Classical Heisenberg spins on the hcp lattice, with J₁, J₁′ and J₃

The infinite hcp lattice consists of the integer points (x, y, z) with x − y ≡ 0 mod 3 for even z and x − y ≡ 1 mod 3 for odd z, with metric R² = x² + xy + y² + 2z². Each site has a classical unit vector S in three dimensions, and H = Σ J Sᵢ·Sⱼ, counting each pair once, with couplings labelled by symmetry class.

class | R² | example | pairs per site
1 | 3 | (0,0,0) to (1,1,0), Δz = 0 | 3
1′ | 3 | (0,0,0) to (1,0,1), Δz = ±1 | 3
3 | 8 | (0,0,0) to (0,0,2) | 1

Bound the ground-state energy per site, E₀, for (J₁, J₁′, J₃) = (5, −5, −1), (−2, 1, 1), (−8, 3, 1) and (12, 10, 3).

Upper bounds given as decimals are rounded up. Gaps come from the printed bounds.

The Luttinger–Tisza method relaxes |S| = 1 on every site to ⟨|S|²⟩ = 1 on average. The energy is then a quadratic form in Fourier modes, so E₀ ≥ min λ(k), where λ is the lowest eigenvalue of Λ = ½ Σ J e^(ik·r), summed over the separations r from one sublattice to another. Here k·r = ux + vy + wz, and the sublattices are those of (0,0,0) and (1,0,1). The nonzero upper entries are
Λ₁₁ = Λ₂₂ = J₁(cos(2u−v) + cos(u+v) + cos(u−2v)) + J₃ cos 2w
Λ₁₂ = (1/2)J₁′(e^(i(u+w)) + e^(i(u−w)) + e^(i(−v+w)) + e^(i(−v−w)) + e^(i(−u+v+w)) + e^(i(−u+v−w)))

Symmetric points of the zone, with some exact eigenvalues, are:
k₁ = (0°, 0°, 0°): 3J₁ − 3J₁′ + J₃, 3J₁ + 3J₁′ + J₃
k₂ = (0°, 0°, 90°): 3J₁ − J₃ (×2)
k₃ = (120°, 0°, 0°): (2J₃ − 3J₁)/2 (×2)
k₄ = (60°, −60°, 0°): J₃ − J₁ − J₁′, J₁′ + J₃ − J₁
k₅ = (120°, 0°, 90°): (−3J₁ − 2J₃)/2 (×2)
k₆ = (120°, 60°, 90°): −J₁ − J₃ (×2)

For (5, −5, −1), in terms of each class's mean C = ⟨Sᵢ·Sⱼ⟩, the energy per site is E = 15C₁ − 15C₁′ − C₃ ≥ −31. A squared sum of the spins a, b, c, … of a cluster is never negative, and averaging it over the cluster's symmetry images constrains these means. Brackets give the classes of its pairs.
On the regular tetrahedron a (2,−1,0), b (0,0,0), c (1,1,0), d (1,0,1) [ab, ac, bc in class 1; ad, bd, cd in 1′], ⟨|a + b + c − d|²⟩ = 4 + 6C₁ − 6C₁′, so L₁ = 2 + 3C₁ − 3C₁′ ≥ 0. So E + 11 = 5L₁ + (1 − C₃) ≥ 0.
In floating point, λ = −1, 16, −17/2, −11, −13/2, −4 at the symmetric points. The least found is −11, at k₄.
Collinear spins at azimuth k·r + φ on the site at r (one φ for each sublattice), with k = (180°, 0°, 0°), φ = (0°, 180°), all at polar angle 90° (as whenever none is given), have C = (−1/3, 1/3, 1) and E = −11. So E₀ = −11. Relative to the size of the upper bound, the gaps were 182% (bonds) and 0 (squares). The lower bound used only ⟨|S|²⟩ = 1, so it holds for every mode. The uniform mode has eigenvalue −1, so at magnetization M, E ≥ −11 + 10M², and a field h ≥ 20, which adds −hM, saturates the spins.

For (−2, 1, 1), E = −6C₁ + 3C₁′ + C₃ ≥ −10.
On the triangle a (0,0,0), b (1,0,1), c (0,0,2) [ab, bc in 1′; ac in 3], L₂ = ⟨|2a + 3b + 2c|²⟩ = 17 + 24C₁′ + 8C₃ ≥ 0. So E + 65/8 = (1/8)L₂ + 6(1 − C₁) ≥ 0.
Here λ = −8, −7, 4, 2, 2, 1 at the symmetric points. The least found is −65/8, at k = (0°, 0°, 41.4°).
Coplanar spins with k = (0°, 0°, 41.4°), φ = (0°, 180°) have C = (1, −0.75011107, 0.12533323) and E ≤ −8.1249. So −65/8 ≤ E₀ ≤ −8.1249. The gaps were 23% (bonds) and 0.0012% (squares, at the level of rounding).

For (−8, 3, 1), E = −24C₁ + 9C₁′ + C₃ ≥ −34.
On the sites of L₂, ⟨|a + 2b + c|²⟩ = 6 + 8C₁′ + 2C₃, so L₃ = 3 + 4C₁′ + C₃ ≥ 0. So E + 32 = L₃ + 24(1 − C₁) + 5(1 + C₁′) ≥ 0.
Here λ = −32, −25, 13, 6, 11, 7 at the symmetric points. The least found is −32, at k₁.
Collinear spins with k = (0°, 0°, 0°), φ = (0°, 180°) have C = (1, −1, 1) and E = −32. So E₀ = −32. The gaps were 6.3% (bonds) and 0 (squares).

For (12, 10, 3), E = 36C₁ + 30C₁′ + 3C₃ ≥ −69.
On (0,0,0), (1,1,0), (−1,2,0) [all pairs in class 1], ⟨|a + b + c|²⟩ = 3 + 6C₁, so L₄ = 1 + 2C₁ ≥ 0.
On the triangular bipyramid a (1,0,−1), b (2,−1,0), c (0,0,0), d (1,1,0), e (1,0,1) [bc, bd, cd in 1; ab, ac, ad, be, ce, de in 1′; ae in 3], ⟨|a + 2b + 2c + 2d + e|²⟩ = 14 + 24C₁ + 24C₁′ + 2C₃, so L₅ = 7 + 12C₁ + 12C₁′ + C₃ ≥ 0. So E + 21 = 3L₄ + (5/2)L₅ + (1/2)(1 + C₃) ≥ 0.
Here λ = 9, 33, −15, −19, −21, −15 at the symmetric points. The least found is −21, at k₅.
Coplanar spins with k = (120°, 0°, 90°), φ = (0°, 0°) have C = (−1/2, 0, −1) and E = −21. So E₀ = −21. The gaps were 229% (bonds) and 0 (squares).